Confinement by zero-point motion across flat valleys

(a) A particle in four dimensions has H = −∇² + V with V = x²y²/2 + y²z²/2 + 2y²u² + 8z²u² (ħ²/2m = 1). E₀ is its lowest energy. V vanishes along every axis. Show that the spectrum is discrete all the same, and enclose E₀.
(b) As in (a), with V = x²y²/2 + 2y²z² + 2y²u² + 8z²u².
(c) As in (a), with V = x²y²/2 + 18y²z² + 2y²u² + 8z²u².

Bounds are rounded outwards (lower ones down, upper ones up), and the constant 1.018 is rounded down. Percentage gaps come from the rounded numbers as printed.

(a) Split each term 2kx²y² of V into equal halves. One borrows a share s of y's kinetic energy, with −s∂²/∂y² + kx²y² ≥ √(sk)|x|, and the other borrows likewise from x. What is left separates, and −μ∂²/∂x² + g|x| ≥ 1.018(μg²)^(1/3) by the first zero of Ai′. That operator has a discrete spectrum, so H has too.

Let x lend 25/36, y lend 1/9, z lend 1/4 and u lend 1/4 to each term that contains it. Then
  x: μ = 1 − (25/36) = 11/36, g = √((1/9)·(1/4)) = 1/6, μg² = 11/1296
  y: μ = 1 − 3(1/9) = 2/3, g = √((25/36)·(1/4)) + √((1/4)·(1/4)) + √((1/4)·1) = 5/12 + 1/4 + 1/2 = 7/6, μg² = 49/54
  z: μ = 1 − 2(1/4) = 1/2, g = √((1/9)·(1/4)) + √((1/4)·4) = 1/6 + 1 = 7/6, μg² = 49/72
  u: μ = 1 − 2(1/4) = 1/2, g = √((1/9)·1) + √((1/4)·4) = 1/3 + 1 = 4/3, μg² = 8/9
so E₀ ≥ 1.018[(11/1296)^(1/3) + (49/54)^(1/3) + (49/72)^(1/3) + (8/9)^(1/3)] > 3.06.

Upper bound. Let ψ² be Gaussian with variances (α, β, δ, ε) and mean 0, so that its kinetic energy is 1/(4α) + 1/(4β) + 1/(4δ) + 1/(4ε). Here ⟨V⟩ = αβ/2 + βδ/2 + 2βε + 8δε. With α = 1, β = 1/2, δ = 1/3 and ε = 1/4, E₀ ≤ (1/4 + 1/2 + 3/4 + 1) + (1/4 + 1/12 + 1/4 + 2/3) = 15/4 = 3.75.

So 3.06 ≤ E₀ ≤ 3.75, a gap of 18% of the upper bound.

(b) Let x lend 4/9, y lend 1/9, z lend 1/4 and u lend 1/4 to each term that contains it. Then
  x: μ = 1 − (4/9) = 5/9, g = √((1/9)·(1/4)) = 1/6, μg² = 5/324
  y: μ = 1 − 3(1/9) = 2/3, g = √((4/9)·(1/4)) + √((1/4)·1) + √((1/4)·1) = 1/3 + 1/2 + 1/2 = 4/3, μg² = 32/27
  z: μ = 1 − 2(1/4) = 1/2, g = √((1/9)·1) + √((1/4)·4) = 1/3 + 1 = 4/3, μg² = 8/9
  u: μ = 1 − 2(1/4) = 1/2, g = √((1/9)·1) + √((1/4)·4) = 1/3 + 1 = 4/3, μg² = 8/9
so E₀ ≥ 1.018[(5/324)^(1/3) + (32/27)^(1/3) + (8/9)^(1/3) + (8/9)^(1/3)] > 3.28.

Upper bound. Here ⟨V⟩ = αβ/2 + 2βδ + 2βε + 8δε. With α = 1, β = 1/2, δ = 1/4 and ε = 1/4, E₀ ≤ (1/4 + 1/2 + 1 + 1) + (1/4 + 1/4 + 1/4 + 1/2) = 4.

So 3.28 ≤ E₀ ≤ 4.00, a gap of 18% of the upper bound.

(c) Let x lend 9/25, y lend 4/25, z lend 9/25 and u lend 4/25 to each term that contains it. Then
  x: μ = 1 − (9/25) = 16/25, g = √((4/25)·(1/4)) = 1/5, μg² = 16/625
  y: μ = 1 − 3(4/25) = 13/25, g = √((9/25)·(1/4)) + √((9/25)·9) + √((4/25)·1) = 3/10 + 9/5 + 2/5 = 5/2, μg² = 13/4
  z: μ = 1 − 2(9/25) = 7/25, g = √((4/25)·9) + √((4/25)·4) = 6/5 + 4/5 = 2, μg² = 28/25
  u: μ = 1 − 2(4/25) = 17/25, g = √((4/25)·1) + √((9/25)·4) = 2/5 + 6/5 = 8/5, μg² = 1088/625
so E₀ ≥ 1.018[(16/625)^(1/3) + (13/4)^(1/3) + (28/25)^(1/3) + (1088/625)^(1/3)] > 4.08.

Upper bound. Here ⟨V⟩ = αβ/2 + 18βδ + 2βε + 8δε. With α = 8/5, β = 1/5, δ = 1/5 and ε = 2/5, E₀ ≤ (5/32 + 5/4 + 5/4 + 5/8) + (4/25 + 18/25 + 4/25 + 16/25) = 3969/800 < 4.97.

So 4.08 ≤ E₀ ≤ 4.97, a gap of 18% of the upper bound.